A Coulomb centre in an anisotropic trap

A particle in three dimensions has H = p₁² + p₂² + (9/4)p₃² − 1/r + x² + z², with ħ = 1 and momenta p₁, p₂, p₃ along x, y, z. Enclose its lowest energy E₀.

Bounds are rounded outwards (lower ones down, upper ones up). Gaps and percentages come from the rounded numbers as printed.

Split the coefficient of pᵢ² as sᵢ² + tᵢ². Expanding Σ‖(sᵢ∂ᵢ + κxᵢ/r)ψ‖² ≥ 0 gives Σsᵢ²pᵢ² ≥ (κ/r)Σsᵢ(1 − xᵢ²/r²) − κ², and the last sum is at least that of the two smallest sᵢ, so κ can be set to cancel the Coulomb term. The rest of each kinetic term goes to the trap, as t²p² + w²x² ≥ tw.

All of the kinetic energy: s = (1, 1, 3/2) needs κ = 1/(1 + 1) = 1/2, so E₀ ≥ −1/4 = −0.25.

One share for all axes: s = (3/5, 3/5, 9/10) leaves t = (4/5, 4/5, 6/5), and needs κ = 1/(3/5 + 3/5) = 5/6, so E₀ ≥ −25/36 + 4/5 + 6/5 = 47/36 > 1.30.

A share for each axis: s = (3/5, 1, 9/10) leaves t = (4/5, 0, 6/5), and needs κ = 1/(3/5 + 9/10) = 2/3, so E₀ ≥ −4/9 + 4/5 + 6/5 = 14/9 > 1.55.

A radial state sees the averages over the axes, (17/12)(−∇² + V) with V = 8r²/17 − 12/(17r); call the bracket's lowest level ε. The state ψ = e^(−a²r²/2) has ⟨rⁿ⁺²⟩/⟨rⁿ⟩ = (n + 3)/(2a²) and ⟨r⟩ = 2/(√π·a), and kinetic energy 3a²/2. So ⟨−∇² + V⟩ = 3a²/2 + 12/(17a²) − 24a/(17√π), which has a minimum near a = 0.904, and a = 7/8 gives ε ≤ 147/128 + 768/833 − 21/(17√π) < 1.38. Hence, from the unrounded value, E₀ ≤ (17/12)ε ≤ 73585/25088 − 7/(4√π) < 1.95.

So 1.55 ≤ E₀ ≤ 1.95, a gap of 25% of the kinetic energy (1.60). Numerically (uncertified) E₀ ≈ 1.761. On the same scale the lower bounds −0.25, 1.30 and 1.55 miss it by 126%, 29% and 13%, and the upper by 12%.